Building the Kantorovich potential of three electrons on 10 sites of a square lattice

A finite lattice model has three electrons, at most one per site. The sites are A (1,0), B (0,1), C (1,1), D (2,1), E (3,1), F (1,2), G (2,2), H (3,2), J (1,3), K (3,3):

    A
  B C D E
    F G H
    J   K

The Coulomb pair energy 120/r is rounded to w = 120, 85, 60, 54, 42, 40, 38, 33 at squared distances r² = 1, 2, 4, 5, 8, 9, 10, 13. The mean occupations are ρ = A 0.2, B 0.2, C 0.4, D 0.4, E 0.3, F 0.4, G 0.4, H 0.3, J 0.2, K 0.2. A plan is a mixture of configurations (lists of occupied sites) with these means, and V is the least mean repulsion of any plan. No quantum state with these occupations has less.

The pair energies are
   B   C   D   E   F   G   H   J   K
A 85 120  85  54  60  54  42  40  33
B    120  60  40  85  54  38  54  33
C        120  60 120  85  54  60  42
D            120  85 120  85  54  54
E                 54  85 120  42  60
F                    120  60 120  54
G                        120  85  85
H                             54 120
J                                 60

Given any potential u on the sites, call a configuration's repulsion minus its sum of u its net energy. If c is the lowest of the 120 net energies, averaging gives V ≥ c + Σ u_i ρ_i. Start from the Fermi–Amaldi potential, 2/3 of Σ_{j≠i} w_ij ρ_j, rounded: u = A 125, B 124, C 155, D 161, E 135, F 152, G 165, H 143, J 125, K 115. The lowest is AFH, with c = 162 − 125 − 152 − 143 = −258, so V ≥ −258 + 434.4 = 176.4.

If every lowest configuration has at most k electrons in a set S, but ρ(S) > k, raising u on S by δ gains δ(ρ(S) − k), until a fuller configuration ties. Each step scans many sets for an S with a large gain. It lists the configurations that are lowest, then one that ties with them soonest and its present net energy.
1. S = CDFG has ρ = 1.6 but gets 1 from AFH. DFK has 2 there, at 193 − 161 − 152 − 115 = −235, so δ = 23. Now u = (125, 124, 178, 184, 135, 175, 188, 143, 125, 115), c = −281, V ≥ 190.2.
2. S = ABCDEG has ρ = 1.9 but gets 1 from AFH, DFK. BDK has 2 there, at 147 − 124 − 184 − 115 = −276, so δ = 5. Now u = (130, 129, 183, 189, 140, 175, 193, 143, 125, 115), c = −286, V ≥ 194.7.
3. S = ABCDFGJ has ρ = 2.2 but gets 2 from AFH, BDK, CEG, CEJ, DFK. BDG has 3 there, at 234 − 129 − 189 − 193 = −277, so δ = 9. Now u = (139, 138, 192, 198, 140, 184, 202, 143, 134, 115), c = −304, V ≥ 196.5.
4. S = CDH has ρ = 1.1 but gets 1 from AFH, BDG, BDK, CEG, CEJ, DFK. CHJ has 2 there, at 168 − 192 − 143 − 134 = −301, so δ = 3. Now u = (139, 138, 195, 201, 140, 184, 202, 146, 134, 115), c = −307, V ≥ 196.8.

The lowest configurations can now be mixed into ρ, and such a plan attains the bound:
probability | configuration | repulsion | sum of u
0.2 | AFH | 60 + 42 + 60 = 162 | 469
0.2 | BDG | 60 + 54 + 120 = 234 | 541
0.2 | CEG | 60 + 85 + 85 = 230 | 537
0.2 | DFK | 85 + 54 + 54 = 193 | 500
0.1 | CEJ | 60 + 60 + 42 = 162 | 469
0.1 | CHJ | 54 + 60 + 54 = 168 | 475
Hence V = 0.2·162 + 0.2·234 + 0.2·230 + 0.2·193 + 0.1·162 + 0.1·168 = 196.8, which is 129.12 below the mean field, Σ_{i<j} w_ij ρ_i ρ_j = 325.92. Relative to that 129.12, the gap was 16% initially, 5.1% after step 1, 1.6% after step 2 and 0.23% after step 3.

An error in the potential leaves the bound valid, at this price:
change | a lowest configuration | change in c | change in Σ u_i ρ_i | loss
u_C + 5 | CEG | −5 | 2 | 3
u_C − 5 | AFH | 0 | −2 | 2
u_F + 5 | AFH | −5 | 2 | 3
u_F − 5 | BDG | 0 | −2 | 2
u_E + 5 | CEG | −5 | 1.5 | 3.5
u_E − 5 | AFH | 0 | −1.5 | 1.5
u_A + 5 | AFH | −5 | 1 | 4
u_A − 5 | BDG | 0 | −1 | 1